TM gap above band 8 of a hexagonal photonic crystal of round rods, with plane group p6

Light in the plane of an infinite crystal obeys −∇²E = (2πν)² εE, for the field perpendicular to the plane, where ν is 1 over the vacuum wavelength. The cell is spanned by two unit vectors 120° apart. With centres in fractional coordinates, ε = 4 in discs of radius 0.08 centred at (0.05, 3/4), (1/4, 0.3), (0.3, 0.05), (0.7, 0.95), (3/4, 0.7) and (0.95, 1/4); and ε = 1 elsewhere. Bound max ν₈(k) and min ν₉(k) over the Brillouin zone.

Bounds, including that on |k|, are rounded outwards (lower ones down, upper ones up). So are the percentages that bound gap/midgap, which come from the printed bounds on ν.

Wave vectors are listed in the reciprocal basis, so exp(2πi G·r) is periodic for integers G = (h, j), and |G|² = (4/3)[h² + hj + j²]. The discs fill f = 6×π×0.08²/(√3/2) ≈ 0.1393 of the cell. So ε has mean 1.418 and Fourier coefficients 3 × f F S, where F = 2J₁(x)/x at x = 2π|G| × radius, and S is the mean of exp(−2πi G·r) over the centres. These are the first few, with each entry calculated from unrounded values:

G | G² | x | F | S | coefficient
(1, 0) | 4/3 | 0.58 | 0.958 | 0.214 | 0.086
(1, 1) | 4 | 1.01 | 0.879 | −0.410 | −0.151
(2, 0) | 16/3 | 1.16 | 0.841 | −0.333 | −0.117
(1, 2) | 28/3 | 1.54 | 0.733 | −0.391 | −0.120
(2, 1) | 28/3 | 1.54 | 0.733 | 0.103 | 0.032
(3, 0) | 12 | 1.74 | 0.666 | 0.466 | 0.130
(2, 2) | 16 | 2.01 | 0.573 | −0.103 | −0.025

Write [g] for a function's matrix in the kept plane waves. Ritz's method, with [ε], gives upper bounds. By Cauchy–Schwarz, multiplication by a positive g is at least the operator that is [1/g]⁻¹ on those waves and 0 on the rest. Apply that to g = c − ε, with a constant c > 4. The omitted waves then decouple and see ε = c. So replacing [ε] by c − [1/g]⁻¹ gives lower bounds, so long as each omitted wave has |k + G|² ≥ cν².

Symmetry and time reversal leave 1/6 of the zone, a triangle with corners Γ = (0, 0), K′ = (2/3, −1/3) and K = (1/3, 1/3). There |k| ≤ 0.667, so c = (least omitted |G| − 0.667)²/1.73², rounded down, serves up to ν = 1.73. Where a coarse search puts the edges:

waves | next G² | c | ν₈ at (1/2, −1/4) | ν₉ at K′ | time
13 | 16/3 | 0.901 | ≤ 1.438, no lower bound | ≤ 1.565, no lower bound | 4 ms
43 | 52/3 | 4.08 | [1.103, 1.364] | [1.150, 1.437] | 9 ms
121 | 48 | 13 | [1.3427, 1.3498] | [1.410, 1.422] | 32 ms
349 | 388/3 | 38.2 | [1.3477, 1.3492] | [1.4179, 1.4197] | 0.3 s

With 349 waves, the symmetry points and corners have:

k | vacuum ν² | ν₈ | ν₉
Γ | 0, 4/3 (×6), 4 (×6) | [1.331, 1.334] | [1.621, 1.624]
M = (1/2, 0) | 1/3 (×2), 1 (×2), 7/3 (×4), 3 (×2) | [1.342, 1.344] | [1.449, 1.451]
K′ | 4/9 (×3), 16/9 (×3), 28/9 (×6) | [1.342, 1.344] | [1.417, 1.420]

The quadratic form is convex in k. So on a triangle, the top Ritz value in the centre's eight lowest states is greatest at a corner, and bounds ν₈ from above. Five triangles give ν₈ ≤ 1.4007:

corners | its ν there
Γ, (1/3, −1/6), (1/6, 1/6) | 1.3544, 1.3432, 1.3405
(1/6, 1/6), (1/3, −1/6), (1/3, 1/12) | 1.3353, 1.3412, 1.3500
(1/6, 1/6), (1/3, 1/12), K | 1.3410, 1.3491, 1.3968
(1/3, −1/6), (1/2, 0), K | 1.3644, 1.3608, 1.4007
(1/3, −1/6), K′, (1/2, 0) | 1.3650, 1.3804, 1.3654

For ν₉, take the lower-bound form, replace it by its tangent in k at the centre, and add a large penalty, of rank eight, on its own eight lowest states there. The least eigenvalue is then at most ν₉², and concave in k, so it's least at a corner. Five triangles give ν₉ ≥ 1.3520:

corners | its ν there
Γ, (1/3, −1/6), (1/6, 1/6) | 1.6042, 1.5053, 1.5028
(1/6, 1/6), (1/3, −1/6), (1/3, 1/12) | 1.5104, 1.5056, 1.4545
(1/6, 1/6), (1/3, 1/12), K | 1.5033, 1.4557, 1.3785
(1/3, −1/6), (1/2, 0), K | 1.4635, 1.4304, 1.3520
(1/3, −1/6), K′, (1/2, 0) | 1.4962, 1.3798, 1.4090

Now bisect the worst cell repeatedly, each half keeping its parent's bound if that is better.

triangles | max ν₈ ≤ | min ν₉ ≥ | gap/midgap ≥ | time
1 + 1 | 1.4612 | 1.3041 | not proved | 0.1 s
5 + 5 | 1.4007 | 1.3520 | not proved | 0.6 s
20 + 20 | 1.3593 | 1.4138 | 3.9% | 2.5 s
80 + 80 | 1.3554 | 1.4179 | 4.5% | 10 s
240 + 80 | 1.3550 | 1.4179 | 4.5% | 15 s

So 1.3550 < ν < 1.4179 has no TM mode. Conversely ν₈ ≥ 1.3534 at (5/16, 1/4) and ν₉ ≤ 1.4197 at K′, which encloses both edges and limits the ratio to 4.8%. Before rounding, the cutoff's uncertainty in those two levels makes up 97% of the enclosures' combined width. Those two Ritz states hold 45% and 34% of their electric energy where ε = 4.

TE modes fill this gap: band 7 runs from below 1.091 at Γ to above 1.53 at K′.

With 151 waves and other sizes:

radius | max ν₈ | min ν₉
0.065 | [1.408, 1.427] | [1.472, 1.485]
0.075 | [1.364, 1.376] | [1.429, 1.442]
0.085 | [1.328, 1.340] | [1.386, 1.399]
0.095 | [1.297, 1.308] | [1.337, 1.352]

Raising ε anywhere lowers every frequency, so 1.376 < ν < 1.386 stays free of TM modes even if each radius errs independently by up to 0.005.